Eight spin-polarized electrons on Haldane's sphere at 2l = 14 with V₁ and V₃ repulsion

N = 8 spin-polarized electrons share the 15 orbitals of one Landau level on a sphere, a finite shell with l = 7. That is the value 2l = 2 N − 2 of the composite-fermion liquid ν = 1/2 state. With n_m the number of pairs of angular momentum 2l − m (m odd), and Haldane's pseudopotentials V_m as coefficients,
H = n₁ + 0.25 n₃.
Bound the ground-state energy E.

Bounds are rounded outwards (lower ones down, upper ones up), and the certificate's constant down. Gaps come from the printed numbers.

The 7 numbers n_m ≥ 0 sum to 28. Spread evenly over the pair states they give 8.733, the mean energy of all 6,435 states. The occupations 011110000011110 of the L_z orbitals give E ≤ 6.862. An unrestricted determinant (0.1 s) gives E ≤ 6.744. The best vector in 289 occupation states (20 ms) gives E ≤ 6.052. Gaps to the best upper bound are given as shares of the 2.681 gained below that mean.

Minimizing ⟨H⟩ over mean n_m, under conditions that every state obeys, bounds E from below. The rank-k density multipole has the square G_k = 8 + 2 Σ R_k(m) n_m ≥ 0, where the 6j symbol in R_k(m) = 15(−1)^m{7 7 14−m; 7 7 k} makes it a polynomial in x = (14 − m)(15 − m)/112 − 1: R₁ = x, R₂ = (336 x² + 3 x − 112)/221. The seven holes form h_m = n_m − (1/15) w_m ≥ 0 pairs in a channel of w_m states, so n₁ ≥ 9/5, n₃ ≥ 23/15, n₅ ≥ 19/15 and so on.
With G₁ alone, the minimum 1.000 has n₃ = 4 and n₅ = 24, where R₁ ≈ 0.179, −0.196 and G₁ = 0. Dually, with rounded multipliers, every V_m ≥ 0.1309 + 0.6667 R₁, and Σ R_k n_m ≥ −4, so E ≥ 28·0.1309 − 4·0.6667 ≥ 0.998.
With G₁ and G₂ alone, the minimum 4.264 has n₃ ≈ 17.06, n₅ = 466/99 and n₁₃ ≈ 6.23, where R₂ ≈ −0.456, −0.451, 0.946 and G₁ = G₂ = 0. Dually, again with rounded multipliers, every V_m ≥ 0.3022 + 0.6718 R₁ + 0.3778 R₂, so E ≥ 28·0.3022 − 4·1.0496 ≥ 4.263.
With G₁, …, G₃ alone, the minimum 5.069 has n₁ ≈ 3.33, n₃ ≈ 6.97, n₅ ≈ 12.81 and n₁₃ ≈ 4.90, where R₃ ≈ −0.319, −0.284, 0.266, −0.893 and G₁ = G₂ = G₃ = 0.
With G₁, …, G₅ alone, the minimum 5.085 has n₁ ≈ 3.11, n₃ ≈ 7.90, n₅ ≈ 11.66, n₁₁ ≈ 1.91 and n₁₃ ≈ 3.42, where R₅ ≈ −0.424, 0.361, −0.283, 0.136, −0.732 and G₁ = G₂ = G₃ = G₅ = 0.
Each row gives the bound, and the multipole that its minimum violates most, both from unrounded n_m.
conditions | E ≥ | gap | worst multipole | time
G_k, k ≤ 1 | 1.000 | 188% | G₂ = −17 | <1 ms
G_k, k ≤ 2 | 4.264 | 67% | G₃ = −10 | <1 ms
G_k, k ≤ 3 | 5.069 | 37% | G₅ = −4.2 | <1 ms
G_k, k ≤ 4 | 5.069 | 37% | G₅ = −4.2 | <1 ms
G_k, k ≤ 5 | 5.085 | 36% | G₁₀ = −2.3 | <1 ms
G_k, k ≤ 6 | 5.085 | 36% | G₁₀ = −2.3 | <1 ms
G_k, k ≤ 8 | 5.085 | 36% | G₁₀ = −2.3 | <1 ms
G_k, k ≤ 10 | 5.156 | 33% | all ≥ 0 | 1 ms
all G_k, holes | 5.162 | 33% | all ≥ 0 | 2 ms

A rounded certificate for the full linear program subtracts
0.448 G₁ + 0.317 G₂ + 0.088 G₃ + 0.028 G₁₀ + 0.007 h₇ + 0.01 h₉
from H, leaving the constant −7.03367 and pair energies ≥ 0.43523. So E ≥ 28·0.43523 − 7.03367 ≥ 5.152. The best trial state's excess of 0.900 over that sits, by unrounded values, in G₂ (41%), G₃ (38%), G₁₀ (10%) and G₁ (5%), with the other 6% in smaller terms. The unrounded certificate, which isn't printed, proves the stronger 5.162.

For cubic O, O†O + OO† has no three-body part, so it constrains the n_m too. Its positivity for O = a†a†a† (T1: 17 blocks up to 3×3, 30 ms) gives 5.716 (gap 13%). Adding O = a†a†a (T2: 21 blocks up to 7×7, 60 ms) gives 5.864 (gap 7.0%). In all, 5.864 ≤ E ≤ 6.052, with the lower bound from the run with T2, whose own certificate isn't printed.

The mean n_m at each optimum, and the structure factor from all the unrounded n_m (uncertified):
m | x | spread evenly | linear program | + T1, T2 | best trial
1 | 0.63 | 7.20 | 2.59 | 3.29 | 3.72
3 | 0.18 | 6.13 | 10.29 | 10.28 | 9.32
5 | −0.20 | 5.07 | 8.14 | 4.82 | 5.12
7 | −0.50 | 4.00 | 1.00 | 3.00 | 3.56
9 | −0.73 | 2.93 | 0.73 | 3.28 | 3.29
11 | −0.89 | 1.87 | 3.67 | 2.44 | 2.15
13 | −0.98 | 0.80 | 1.57 | 0.89 | 0.84
G_k/8 for k = 1, …, 12, linear program: 0, 0, 0, 2.15, 0.95, 0.49, 0.84, 0.24, 0.16, 0, 0.20, 0.94.
+ T1, T2: 0.00, 0.14, 0.32, 1.26, 1.38, 0.69, 0.39, 0.20, 0.21, 0.36, 0.55, 0.63.
Best trial: 0.01, 0.15, 0.48, 1.12, 1.21, 0.70, 0.42, 0.29, 0.28, 0.38, 0.52, 0.54.

With the same H and other fluxes:
2l | E ≥ | E ≤
12 | 7.619 | 7.675
13 | 6.611 | 6.865
14 | 5.864 | 6.052
15 | 5.140 | 5.374
The cusp E(13) + E(15) − 2E(14) lies between −0.353 and 0.511, which leaves its sign open.